An organic radical with 11 nuclei, in a field

An electron spin 1/2 has H = 100 Sᶻ + Σ A S·I (model values, MHz) with 6 × ²H (I = 1, A = 24), 4 × ¹H (I = 1/2, A = 6) and 1 × ¹⁴N (I = 1, A = −60). Bound the lowest energy E at M = Sᶻ + Σ Iᶻ = −13/2, 1/2 and 13/2.

Bounds are rounded outwards (lower ones down, upper ones up), and the pieces' minima and the coefficients in Hψ/ψ are rounded down. Gains and percentages come from the printed bounds.

A star of bonds has no sign problem, so by Perron–Frobenius each group's total spin K is maximal in the lowest state, K = (6, 2, 1). Give each a piece A S·K + βSᶻ − μm, with m = Sᶻ + Kᶻ. These sum to H − μM if Σβ = 100 + 2μ, and then E ≥ μM + the sum of their minima. Their lower Breit–Rabi levels are −A/4 − μm − ½√(A²(K+½)² + 2Aβm + β²), or AK/2 ± β/2 − μm in the stretched states m = ±(K+½). With μ = 0, β = (79, 21, 0) gives E ≥ −119.395 − 17.656 − 30.000 = −167.051 at every M.

Barta's bound is E ≥ min Hψ/ψ for any ψ > 0, with the off-diagonal elements made negative. View a group as 2K qubits with n up, and take ψ = Π zⁿ. To the diagonal energy, flip-flops add −Σ|A|z(2K − n)/2 with the electron up, and −Σ|A|n/(2z) with it down.

M = −13/2. The basis state Sᶻ = 1/2, Kᶻ = (−6, −2, 1) gives E ≤ (100 − 24×6 − 6×2 − 60×1)/2 = −58. With μ = −10 the minima are:
  A = 24, β = 102, at m = −9/2: −6 − 45 − ½√(156² − 22032 + 102²) ≥ −107.365
  A = 6, β = 7, at m = −3/2: −1.5 − 15 − ½√(15² − 126 + 7²) ≥ −22.583
  A = −60, β = −29, at m = −1/2: 15 − 5 − ½√(90² − 1740 + 29²) ≥ −32.430
So E ≥ −107.365 − 22.583 − 32.430 + 65 = −97.378. With z = (0.43, 0.082, 1), Hψ/ψ is at least:
  electron up, Σn = 2: −120.904 + 17.16n₁ + 3.246n₂, least at (0, 0, 2): −120.904
  electron down, Σn = 3: −2 − 39.907n₁ − 39.586n₂, least at (3, 0, 0): −121.721
So E ≥ −121.721 by Barta. Diagonalizing 15 states certifies [−94.295, −94.294], with ⟨Kᶻ⟩ ≈ (−4.10, −1.96, −0.41).

M = 1/2. The basis state Sᶻ = −1/2, Kᶻ = (4, −2, −1) gives E ≤ −(100 + 24×4 − 6×2 + 60×1)/2 = −122. With μ = −5 the minima are:
  A = 24, β = 83, at m = 5/2: −6 + 12.5 − ½√(156² + 9960 + 83²) ≥ −94.971
  A = 6, β = 21, at m = −3/2: −1.5 − 7.5 − ½√(15² − 378 + 21²) ≥ −17.486
  A = −60, β = −14, at m = −1/2: 15 − 2.5 − ½√(90² − 840 + 14²) ≥ −30.675
So E ≥ −94.971 − 17.486 − 30.675 − 2.5 = −145.632. With z = (1.7, 1, 1), Hψ/ψ is at least:
  electron up, Σn = 9: −314.8 + 32.4n₁ + 6n₂, least at (3, 4, 2): −193.6
  electron down, Σn = 10: −2 − 19.059n₁ − 6n₂, least at (10, 0, 0): −192.59
So E ≥ −193.6 by Barta. Diagonalizing 30 states certifies [−144.2915, −144.2914], with ⟨Kᶻ⟩ ≈ (3.44, −1.73, −0.83).

M = 13/2. The basis state Sᶻ = −1/2, Kᶻ = (6, 2, −1) gives E ≤ −(100 + 24×6 + 6×2 + 60×1)/2 = −158. With μ = −2.1 the minima are:
  A = 24, β = 80, at m = 11/2: −6 + 11.55 − ½√(156² + 21120 + 80²) ≥ −108.310
  A = 6, β = 21.8, at m = 3/2: −1.5 + 3.15 − ½√(15² + 392.4 + 21.8²) ≥ −14.878
  A = −60, β = −6, at m = −3/2 (stretched): −30 + 3 − 3.15 ≥ −30.150
So E ≥ −108.310 − 14.878 − 30.150 − 13.65 = −166.988. With z = (6.72, 29.9, 1), Hψ/ψ is at least:
  electron up, Σn = 15: −1384.48 + 92.64n₁ + 92.7n₂, least at (12, 1, 2): −180.1
  electron down, Σn = 16: −2 − 13.786n₁ − 3.101n₂, least at (12, 4, 0): −179.836
So E ≥ −180.1 by Barta. Diagonalizing 15 states certifies [−164.7879, −164.7878], with ⟨Kᶻ⟩ ≈ (5.94, 2.00, −0.96).

Each bound's distance from the upper end of E's enclosure, relative to that end's gain below the basis state. The last two bounds optimize a log ψ that is quadratic in the n's:
M | gain | pieces | Barta | quadratic, lower | quadratic, upper
−13/2 | 36.294 | 8.5% | 76% | −95.77 (4.1%) | −94.259 (0.096%)
1/2 | 22.2914 | 6.0% | 221% | −144.67 (1.7%) | −144.2854 (0.027%)
13/2 | 6.7878 | 32% | 226% | −164.7940 (0.091%) | −164.7866 (0.018%)